Temple and Lehmann bounds for the Morse potential in the s wave

In the continuum in three dimensions, H = −∇² + V(r) (ħ = 1, mass ½), with V(r) = 20(5e^(−2r) − 2e^(−r)). Bound the lowest level E with ℓ = 0, using N-term polynomials in r times r e^(−0.5r) or in r² times r e^(−0.1r²) as reduced radial functions. Errors are relative to the binding energy.

Bounds are rounded outwards (lower ones down, upper ones up), and Temple's parameter ρ is rounded down. Errors and the gap come from the printed numbers.

Temple's bound, E ≥ ⟨H⟩ − σ²/(ρ − ⟨H⟩) with σ² = ⟨H²⟩ − ⟨H⟩², follows from (H − E)(H − ρ) ≥ 0. It needs a ρ above ⟨H⟩ and no higher than the rest of this sector's spectrum. Interval arithmetic shows V ≥ −0.004 − 6.4116 sech²(0.4r). That Pöschl–Teller potential, a constant plus α²s(s − 1)/sinh²(αr) − α²b(b + 1) sech²(αr) with α = 0.4, s = 1 and b = 5.85, adds −α²(b − s − 2n)² to that constant for n nodes. It therefore has its second level at −0.004 − (0.4·2.85)² ≈ −1.3036, so take ρ = −1.31. For reference, node counting gives −2.24988 < E < −2.24987. The tables give the N-term Ritz upper bound, that state's variance and Temple bound, and Lehmann's lower bound. Brackets give errors from the middle of the node count's interval.

For u = r e^(−0.5r), Hu/u = 1/r − 0.25 − 40e^(−r) + 100e^(−2r). ⟨1/r⟩ = 1/2 = 0.5, ⟨e^(−r)⟩ = 1/8 = 0.125 and ⟨e^(−2r)⟩ = 1/27 ≈ 0.0370370, so ⟨H⟩ ≈ −1.04630. The square is 1/r² − 0.5/r + 0.0625 − 80e^(−r)/r + 20e^(−r) + 200e^(−2r)/r + 1550e^(−2r) − 8000e^(−3r) + 10000e^(−4r), so ⟨H²⟩ ≈ 0.50 − 0.25 + 0.06 − 10.00 + 2.50 + 11.11 + 57.41 − 125.00 + 80.00 ≈ 16.33 and σ² ≈ 15.24. As ⟨H⟩ isn't below ρ, there is no lower bound yet.
With u normalized and ru added, the matrices of 1, H and H² are S ≈ [[1, 3], [3, 12]], H ≈ [[−1.0463, −3.5463], [−3.5463, −9.06173]] and G ≈ [[16.331, 10.0949], [10.0949, 19.4432]]. From the unrounded entries, Ritz's equation is λ² + 0.113169λ − 1.03165 ≈ 0.
N | Ritz | its σ² | its Temple bound | Lehmann
1 | −1.04 (54%) | 15.2 | none | none
2 | −1.07 (52%) | 10.2 | none | none
3 | −1.477 (34%) | 3.31 | −21.3 (847%) | −14.4 (540%)
4 | −1.8304 (19%) | 2.049 | −5.77 (156%) | −5.53 (146%)
6 | −2.068 (8.1%) | 5.91 | −9.87 (339%) | −5.01 (123%)
8 | −2.084 (7.4%) | 4.39 | −7.76 (245%) | −3.19 (42%)
At N = 8 (90 ms), the Ritz state's innermost 1% of probability carries 83% of σ², and its outermost 1% carries 1%.

For u = r e^(−0.1r²), Hu/u = 0.6 − 0.04r² − 40e^(−r) + 100e^(−2r). ⟨r²⟩ = 7.5, ⟨e^(−r)⟩ ≈ 0.129203 and ⟨e^(−2r)⟩ ≈ 0.0324567, so ⟨H⟩ ≈ −1.62245. The square is 0.36 − 0.048r² + 0.0016r⁴ − 48e^(−r) + 3.2r²e^(−r) + 1720e^(−2r) − 8r²e^(−2r) − 8000e^(−3r) + 10000e^(−4r), so ⟨H²⟩ ≈ 0.36000 − 0.36000 + 0.15000 − 6.20174 + 1.39437 + 55.82555 − 0.44396 − 95.35654 + 55.06500 ≈ 10.4327 and σ² ≈ 7.800. Temple subtracts 7.800/0.3124 ≈ 24.97.
Adding r²u gives S ≈ [[1, 7.5], [7.5, 93.75]], H ≈ [[−1.62245, −11.1301], [−11.1301, −72.6915]] and G ≈ [[10.4327, 24.3392], [24.3392, 142.091]]. From the unrounded entries, Ritz's equation is λ² + 1.54250λ − 0.158448 ≈ 0. Lehmann's bound, the best Temple bound in the span, is the root below ρ of det(G − ρH − λ(H − ρS)), here λ² + 24.6034λ − 16.9370 ≈ 0.
N | Ritz | its σ² | its Temple bound | Lehmann
1 | −1.6224 (28%) | 7.800 | −26.6 (1080%) | −26.6 (1080%)
2 | −1.639 (27%) | 9.46 | −30.4 (1250%) | −25.3 (1020%)
3 | −1.6949481 (25%) | 6.93096771 | −19.7 (776%) | −12.7 (464%)
4 | −1.8153 (19%) | 4.590 | −10.90 (384%) | −6.05 (169%)
6 | −2.032 (9.7%) | 2.06 | −4.89 (117%) | −3.39 (51%)
8 | −2.156 (4.2%) | 0.897 | −3.22 (43%) | −2.76 (23%)
At N = 8 (2.2 s), the Ritz state's innermost 1% of probability carries 43% of σ², and its outermost 1% carries 13%. The node count's ρ = −0.25 would take Lehmann's bound to −2.2586 (0.39%).

With ρ = −1.31, the tables give at best −2.76 ≤ E ≤ −2.156, a gap of 27%.